Onsager's lower bound for Gd⁴⁷⁺

Gd⁴⁷⁺ (chlorine-like gadolinium) has 17 electrons and a fixed nucleus, with H = Σᵢ(−½∇ᵢ² − 64/rᵢ) + W (continuum, nonrelativistic, atomic units), where W sums 1/rᵢⱼ over 136 pairs. Bound its lowest energy E by replacing W with a one-electron potential.

Bounds are rounded outwards (lower ones down, upper ones up). Gaps and percentages come from the printed numbers.

The Hartree–Fock determinant [Ne] 3s² 3p⁵ ²P° gives E ≤ −8772. Its repulsion, 962, is a spherical Hartree energy of 1096 less X = 134 for exchange and self-interaction. Dropping W leaves hydrogenic shells with 2, 8 and 7 electrons, so E ≥ −64²(2/2 + 8/8 + 7/18) ≥ −9785.

Smear each electron into a unit cloud ∝ exp(−|x − xᵢ|²/s²). By Newton's theorem two clouds repel by at most 1/rᵢⱼ, and the 17 clouds minus any screening charge σ have positive Coulomb energy, a square that we drop. If σ is a sum of Gaussians with charges q and radii a,

W ≥ Σᵢu(rᵢ) − D,  u(r) = Σq erf(r/√(a² + s²))/r − 1/(√(2π)s),  D = ΣΣqq′/√(π(a² + a′²)).

The electrons are now independent, so E is at least the sum of the 17 lowest levels of −½∇² − 64/r + u, less D. One Gaussian, with q = 15.1, a = 0.097 and s = 0.041, makes u = 15.1 erf(r/√0.01109)/r − 1/(0.041√(2π)) and D = 15.1²/(0.097√(2π)) ≤ 937.77. Sturm counts bound the levels from below, per electron: 1s² −1899.35, 2s² −395.96, 2p⁶ −387.50, 3s² −163.56, 3p⁵ −159.05, so E ≥ −8037.99 − 937.77 ≥ −8976.

Mean radii run from 0.024 to 0.24, so let each electron take, at each r, the allowed s that makes u largest. Each row refits the parameters (the first four rows start from the later ones), and its gap is measured from −8772.

Gaussians in σ | total charge | allowed widths | E ≥ | gap | gap/X | seconds
1 | 15.1 | 0.041 | −8976 | 204 | 1.52 | 0.6
3 | 17 | 0.038 | −8955 | 183 | 1.37 | 0.4
3 | 17.03 | 0.027, 0.074 | −8914 | 142 | 1.06 | 0.5
3 | 17.1 | 0.021, 0.038, 0.088 | −8903 | 131 | 0.978 | 0.5
1 | 14.3 | all | −8931 | 159 | 1.19 | 0.4
2 | 16.5 | all | −8895 | 123 | 0.918 | 0.5
3 | 16.8 | all | −8892 | 120 | 0.896 | 1

Of the first row's gap, more Gaussians alone remove 10%, free widths alone 22%, and both 41%.

With the single width 0.038, (q, a) = (1.4, 0.042), (6.5, 0.07), (9.1, 0.19) gives D ≤ 962.57 and, per electron, the lower bounds 1s² −1891.00, 2s² −395.97, 2p⁶ −386.45, 3s² −160.17, 3p⁵ −155.84, so E ≥ −7992.18 − 962.57 ≥ −8955.

The last row's (q, a) = (1.9, 0.024), (6.5, 0.07), (8.4, 0.2) gives D ≤ 1010.02 (the unrounded sum of self-energies near 60.0, 241, 141 and cross terms near 188, 89.4, 291). At a few radii, with one term for each Gaussian and the smeared electron's self-energy last, adding the terms as rounded:

r | best s | u(r) | screened charge 64 − ru
0.01 | 0.016 | 71 + 101 + 47 − 25 = 194 | 62.1
0.02 | 0.018 | 62 + 99 + 47 − 22 = 186 | 60.3
0.05 | 0.028 | 35.9 + 84.7 + 46.0 − 14.2 = 152.4 | 56.4
0.1 | 0.046 | 18.9 + 59.1 + 42.8 − 8.7 = 112.1 | 52.8
0.2 | 0.086 | 9.5 + 32.2 + 33.9 − 4.6 = 71.0 | 49.8
0.5 | 0.23 | 3.79 + 12.96 + 16.46 − 1.73 = 31.48 | 48.3

Its lowest levels, beside those of the bare nucleus:

subshell | electrons | −64²/2n² | level ≥ | running sum
1s | 2 | −2048 | −1866.72 | −3733.44
2s | 2 | −512 | −393.03 | −4519.50
2p | 6 | −512 | −382.24 | −6812.94
3s | 2 | −228 | −155.73 | −7124.40
3p | 5 | −228 | −151.47 | −7881.75

So E ≥ −7881.75 − 1010.02 ≥ −8892, and the gap of 120 is 1.4% of the upper bound's size and 12% of the repulsion. Deleting each Gaussian in turn, without refitting, costs 55, 248 and 144.

Evaluating each step in the determinant splits the gap (uncertified):

source | first row | last row
smearing | 101.3 | 54.5
square: clouds about their spherical mean | 79.6 | 63.5
square: that mean minus σ | 19.7 | 0.1
the rest: orbital relaxation, mesh and rounding | 3.4 | 1.9

The hole energy, u minus the potential of σ, stands in for exchange. Per electron:

orbital | ⟨r⟩ | s there | exchange | hole energy | ratio
1s | 0.024 | 0.019 | −22.3 | −33.6 | 1.5
2s | 0.10 | 0.046 | −8.25 | −14.5 | 1.8
2p | 0.084 | 0.039 | −8.19 | −16.5 | 2.0
3s | 0.24 | 0.10 | −3.50 | −6.81 | 1.9
3p | 0.23 | 0.098 | −3.27 | −7.28 | 2.2

Summed over the determinant's electrons, hole energies overshoot exchange by 23, 62 and 27 in shells n = 1, 2 and 3. The gap is 81% of the 3p orbital's binding energy, 149.